Four protons and five neutrons in the 0g9/2 shell with pairing and a quadrupole force: bounds on the lowest I = 1/2, T = 1/2 level

Four protons and five neutrons occupy one j = 9/2 orbit, a finite basis of 20 states, as in the simplest model of ⁸⁹Ru on a ⁸⁰Zr core. In MeV,
H = −2 n₀ − 0.88 n₁ − 0.65 n₂ − 0.35 n₃ − 0.02 n₄ + 0.29 n₅ + 0.48 n₆ + 0.48 n₇ + 0.18 n₈ − 0.55 n₉,
where n_J counts the pairs of angular momentum J = 0, …, 9 (isospin 1 for even J, 0 for odd). The pair energies are those of a quadrupole–quadrupole attraction, rounded, with a further 1 MeV of attraction for J = 0. Bound E, the lowest of the 30 levels with total spin I = 1/2 and isospin T = 1/2.

Bounds are rounded outwards (lower ones down, upper ones up), and the certificate's collected terms down. Gaps and percentages come from the printed numbers.

⟨H⟩ depends only on the mean n_J ≥ 0, so minimizing it under any conditions that every state obeys bounds E from below. There are 9·8/2 = 36 pairs, so E ≥ 36·(−2) = −72. Written as a sum over pairs, T² fixes Y = n₀ + n₂ + n₄ + n₆ + n₈ at T(T + 1)/2 + 3·9·7/8 = 24. Likewise I² fixes X = 2 n₁ + 6 n₂ + 12 n₃ + 20 n₄ + 30 n₅ + 42 n₆ + 56 n₇ + 72 n₈ + 90 n₉ at I(I + 1) + 9·7·j(j + 1) = 3/4 + 6237/4 = 1560. These sum rules give −40.07, at n₀ = 52/3, n₈ = 20/3 and n₉ = 12.

The square of the rank-k multipole operator (k = 2, …, 9) can't be negative. Recoupled into pairs, it is G_k = 9 + 2 Σ R_k(J) n_J ≥ 0, with R_k(J) = −10(−1)^J{9/2 9/2 J; 9/2 9/2 k} (a 6j symbol). The isovector one (k ≥ 1) is G′_k = 27 + 2 (Σ_(J even) − 3 Σ_(J odd)) R_k(J) n_J ≥ 0. The SO(5) quasi-spin Casimir gives n₀ = [(9 − v)(17 − v)/4 + t(t + 1) − 3/4]/10 at seniority v and reduced isospin t. State counting allows (v, t) = (3, 1/2), (5, 5/2), (5, 3/2), (5, 1/2) and (7, 3/2), with n₀ = 21/10, 2, 3/2, 6/5 and 4/5, and two more, down to 0, so n₀ ≤ 21/10.

Of these 18 inequalities the minimum violates ten. Each step imposes the violated one that raises the bound most. Only the closest runners-up are named, and bounds come from the unrounded minima.
1. Imposing n₀ ≤ 21/10 gives E ≥ −20.66, at n₀ = 21/10, n₂ = 914/55, n₈ ≈ 5.28 and n₉ = 12. In its place, G₉ (which was −26) would give −25.39, G₃ (which was −25) would give −26.39 and G₅ (which was −28) would give −26.79.
2. G₉ = 9 − (92378 n₀ − 75582 n₁ + 50388 n₂ − 27132 n₃ + 11628 n₄ − 3876 n₅ + 969 n₆ − 171 n₇ + 19 n₈ − n₉)/46189 is −13.3 there. Imposing G₉ ≥ 0 gives E ≥ −17.31, at n₀ = 21/10, n₁ ≈ 4.31, n₂ ≈ 10.87, n₈ ≈ 11.03 and n₉ ≈ 7.69. In its place, G′₁ (which was −61) would give −17.35, G′₃ (which was −15) would give −18.68 and G₃ (which was −4.9) would give −19.23.
3. G′₉ = 27 − (92378 n₀ + 226746 n₁ + 50388 n₂ + 81396 n₃ + 11628 n₄ + 11628 n₅ + 969 n₆ + 513 n₇ + 19 n₈ + 3 n₉)/46189 is −10.2 there. Imposing G′₉ ≥ 0 gives E ≥ −14.91, at n₀ = 21/10, n₁ ≈ 2.75, n₂ ≈ 6.69, n₄ ≈ 7.95, n₈ ≈ 7.26 and n₉ ≈ 9.25. In its place, G₃ (which was −16) would give −15.02.
4. G′₂ = 27 + (66 n₀ − 174 n₁ + 43 n₂ − 69 n₃ + n₄ + 57 n₅ − 32 n₆ + 96 n₇ − 12 n₈ − 108 n₉)/33 is −7.3 there. Imposing G′₂ ≥ 0 gives E ≥ −13.69, at n₀ = 21/10, n₁ ≈ 2.75, n₂ ≈ 6.94, n₄ ≈ 6.87, n₇ ≈ 1.17, n₈ ≈ 8.09 and n₉ ≈ 8.08. In its place, G′₁ (which was −21) would give −13.97.
5. G₃ = 9 − (6006 n₀ + 4550 n₁ + 2093 n₂ − 555 n₃ − 2429 n₄ − 2709 n₅ − 1120 n₆ + 1568 n₇ + 2940 n₈ − 1764 n₉)/3003 is −2.43 there. Imposing G₃ ≥ 0 gives E ≥ −13.31, at n₀ = 21/10, n₁ ≈ 2.51, n₂ ≈ 6.31, n₄ ≈ 8.06, n₇ ≈ 1.19, n₈ ≈ 7.53 and n₉ ≈ 8.30. In its place, G′₁ (which was −15) would give −13.66.
6. G′₁ = 27 − (198 n₀ − 570 n₁ + 174 n₂ − 450 n₃ + 118 n₄ − 234 n₅ + 30 n₆ + 78 n₇ − 90 n₈ + 486 n₉)/99 is −18.3 there. Imposing G′₁ ≥ 0 gives E ≥ −12.59, at n₀ = 21/10, n₁ ≈ 0.680, n₂ ≈ 6.13, n₃ ≈ 4.03, n₄ ≈ 6.10, n₈ ≈ 9.66 and n₉ ≈ 7.29.
7. G₄ = 9 + (2574 n₀ + 1534 n₁ + 39 n₂ − 1041 n₃ − 1051 n₄ − 51 n₅ + 984 n₆ + 664 n₇ − 1116 n₈ + 324 n₉)/1287 is −0.59 there. Imposing G₄ ≥ 0 gives E ≥ −12.48, at n₀ = 21/10, n₁ ≈ 0.949, n₂ ≈ 5.99, n₃ ≈ 3.53, n₄ ≈ 6.28, n₅ ≈ 0.260, n₈ ≈ 9.62 and n₉ ≈ 7.26.
Now all 18 hold, and G₉ and G′₉ are no longer tight. For a certificate, subtract the conditions with rounded multipliers, collect terms, and give all 36 pairs the lowest coefficient:
H ≥ H − 1.118 (21/10 − n₀) − 0.08053 G′₂ − 0.4152 G₃ − 0.1542 G′₁ − 0.1859 G₄ − 0.6849 (Y − 24) − 0.01268 (X − 1560)
≥ 22.1229 − 0.9610 n₀ − 0.9611 n₁ − 0.9612 n₂ − 0.9611 n₃ − 0.9612 n₄ − 0.9612 n₅ − 0.9097 n₆ − 0.2220 n₇ − 0.9611 n₈ − 0.9614 n₉
≥ 22.1229 − 36·0.9614 ≥ −12.49. The unrounded certificate, which isn't printed, proves the stronger −12.48.
Leaving out one group at a time, the linear program falls to −15.02 without the G′_k, to −14.55 without the odd-rank G_k, to −13.66 without seniority and to −12.59 without the even-rank G_k.

Trial states in this sector bound E from above. One of greatest G₂, with n_J ≈ 1.29, 1.02, 4.19, 2.09, 6.55, 1.65, 4.04, 1.93, 7.93, 5.32, gives E ≤ −5.21. The best I = 1/2, T = 1/2 vector in 3,067 determinants (0.8 s), with n_J ≈ 1.45, 0.99, 4.05, 2.01, 6.46, 1.68, 4.22, 1.99, 7.82, 5.31, gives E ≤ −5.29. The best vector's excess of 7.20 MeV over −12.49 comes from the certificate's terms (multiplier times value in the unrounded state), led by 0.4152·4.88 for G₃ (28%), 0.7394·1.99 for n₇ (20%), 0.1542·6.30 for G′₁ (13%), 0.1859·5.06 for G₄ (13%) and 0.08053·10.3 for G′₂ (12%).

For O of the form a†a†a† (T1) or a†a†a (T2), the three-body terms of O†O + OO† ≥ 0 cancel, which leaves 49 matrix conditions on the n_J, of size ≤ 10. Step 7 violates 31, above all T2 at rank 3/2 and isospin 1/2. That one implies 25 n₀ + 19 n₁ − 3 n₂ − 5 n₃ + 3 n₄ + 27 n₅ + 81 n₆ + 20 n₇ − 59 n₈ + 31 n₉ ≥ 0, where step 7 has −282, and this cut alone gives −11.41. With all 49, a minimum (uncertified) has n_J ≈ 2.10, 1.38, 4.52, 1.84, 5.93, 1.43, 3.02, 1.42, 8.43, 5.92.
conditions | E ≥ | gap | time
sum rules | −40.07 | 558% | <1 ms
linear program | −12.48 | 115% | 2 ms
+ T1 | −9.17 | 62% | 40 ms
+ T2 | −8.32 | 49% | 0.1 s
Gaps to the upper bound are shares of the 6.23 MeV of binding below 0.94, the mean energy of all T = 1/2 states. So −8.32 ≤ E ≤ −5.29 MeV, with the lower bound from the T2 row, whose own certificate isn't printed.

Nearby spins have these numbers of levels, two lower bounds and upper bound.
I | levels | linear program | + T1, T2 | E ≤
1/2 | 30 | −12.48 | −8.32 | −5.29
3/2 | 55 | −12.78 | −8.58 | −4.94
5/2 | 80 | −12.72 | −8.52 | −6.55
7/2 | 101 | −12.63 | −8.42 | −6.71
9/2 | 116 | −13.21 | −8.38 | −6.78
11/2 | 126 | −12.37 | −8.11 | −5.83
13/2 | 132 | −12.21 | −7.91 | −6.09
15/2 | 130 | −12.02 | −7.68 | −5.05
The lowest T = 1/2 level lies at or below −6.78. Run on all 25 possible spins, listed or not, the linear program leaves I ≤ 35/2 for it, the least bound among the rest being −6.69 at I = 37/2. Adding T1 and T2 leaves I ≤ 19/2, the least bound among the rest being −6.70 at I = 21/2.